Magnetization steps of spins 1/2 on a ring of 5 linked tetrahedra

All 20 sites have spin s = 1/2. H = Σ J Sᵢ·Sⱼ over 35 bonds:
J = 2 on 1–4, 5–8, 9–12, 13–16, 17–20
J = 1 on the path 1–2–…–20, 1–3, 1–20, 2–4, 5–7, 6–8, 9–11, 10–12, 13–15, 14–16, 17–19, 18–20
Bound the lowest energy E(S) of each total spin. With M the total Sᶻ, which M are provably the ground state's in H − hM?

Bounds on E(S) are rounded outwards (lower ones down, upper ones up). Gaps, steps and percentages come from the printed numbers.

The polarized state has E(10) = 30×0.25 + 5×0.5 = 10. A magnon Σ uᵢS⁻ᵢ lowers this by ε if εuᵢ = Σⱼ J sⱼ(uᵢ − uⱼ). Here Σⱼ J sⱼ is 2.5 on {1,4,5,8,9,12,13,16,17,20} and 1.5 on {2,3,6,7,10,11,14,15,18,19}, which leads to ε(ε − 2)⁶(ε − 4)(ε⁶ − 12ε⁵ + (109/2)ε⁴ − (459/4)ε³ + (431/4)ε² − (135/4)ε + 45/16)² = 0. The largest ε is 4. Magnons are bosons whose hard cores and SᶻSᶻ repulsion (J > 0) only raise the energy, so E(10 − k) ≥ 10 − 4k, and ε is the saturation field. A mode with this ε has u = 1 on {1,5,9,13,17} and −1 on {4,8,12,16,20}, and 0 elsewhere.

For S = 5, split H − M into solvable pieces and their symmetry images, whose minima add up to a lower bound. S(A) sums the spins on the sites A, and a ⊗ b → c gives the sizes of two spins and of their sum. M′ is a piece's own M:
  0.5 S₁·S(4,20) is least at 1/2 ⊗ 1 → 1/2: 0.5×(−1) = −0.5 [10 images]
  0.5 S(1,2,3,4)² − M′ is least at spin 0: 0.5×0 − 1×0 = 0; likewise S(5,6,7,8)², S(9,10,11,12)², S(13,14,15,16)² and S(17,18,19,20)²
Bonds in several pieces get their full J: 1 + 2×0.5 = 2 on 1–4; 2×0.5 = 1 on 1–20 (and bonds equivalent by symmetry). The pieces' fields total 1 on every site. Subtract the squares' s(s+1) terms, 7.5. The sum is −10×0.5 − 7.5 = −12.5, so at M = S, E(S) ≥ −12.5 + S.

A moment bound minimizes ⟨H⟩ requiring only ⟨O†O⟩ ≥ 0 for spin polynomials O of a given degree (at degree 3, scalars and vectors on connected sites), and that S² acts as S(S+1) in the moments used. From degree 2 it also uses two facts about a sector's lowest state: ⟨[H, Sᵢ·Sⱼ×Sₖ]⟩ = 0, and ⟨[O, [H, O]]⟩ ≥ 0 for O = Σ c Sᵢ·Sⱼ. At S = 5 the sizes are 15 (<0.1 s), 558 (1 s) and 1006 (3 s) moments. Certified bounds on E(S), with the pieces retuned for each S:
S | multiplets | magnons ≥ | pieces ≥ | degree 1 ≥ | degree 2 ≥ | degree 3 ≥ | trial ≤
9 | 19 | 6.000 | 6.000 | −5.864 | 5.999 | 5.999 | 6.000
8 | 170 | 2.000 | 2.000 | −7.801 | 2.075 | 2.142 | 2.153
7 | 950 | −2.000 | −2.000 | −9.401 | −1.542 | −1.367 | −1.338
6 | 3705 | −6.000 | −5.500 | −10.801 | −4.454 | −4.296 | −4.256
5 | 10,659 | −10.000 | −7.500 | −12.001 | −6.608 | −6.569 | −6.556
4 | 23,256 | −14.000 | −8.500 | −13.001 | −7.775 | −7.691 | −7.560
3 | 38,760 | −18.000 | −9.500 | −13.801 | −8.809 | −8.730 | −8.554
2 | 48,450 | −22.000 | −10.500 | −14.401 | −9.754 | −9.676 | −9.554
1 | 41,990 | −26.000 | −11.500 | −14.801 | −10.629 | −10.565 | −10.538
0 | 16,796 | −30.000 | −12.500 | −15.001 | −11.522 | −11.522 | −11.521

Relative to the spectrum's width, about 10 + 11.521 = 21.521, the worst gaps to the trial energies are 86% for magnons (at S = 0), 5.8% for pieces (at S = 6), 55% for degree 1 (at S = 9), 1.2% for degree 2 (at S = 3) and 0.82% for degree 3 (at S = 3).

M = S is lowest wherever its trial energy − hS is below the lower bound − hS′ of every other spin S′. That proves these steps below saturation, with their ends rounded inwards:
  M = 0 between h = 0 and (−9.676 + 11.521)/2 ≈ 0.922
  M = 5 between h = −6.556 + 7.691 = 1.135 and −4.296 + 6.556 = 2.26
  M = 6 between h = −4.256 + 6.569 = 2.313 and −1.367 + 4.256 = 2.889
  M = 7 between h = −1.338 + 4.296 = 2.958 and 2.142 + 1.338 = 3.48
  M = 8 between h = 2.153 + 1.367 = 3.52 and 6 − 2.153 = 3.847
  M = 9 between h = 6 − 2.142 = 3.858 and 10 − 6 = 4
The widest of these, at 1/2 of the full M, spans 28% of the saturation field. The table leaves M = 1, 2, 3 and 4 undecided.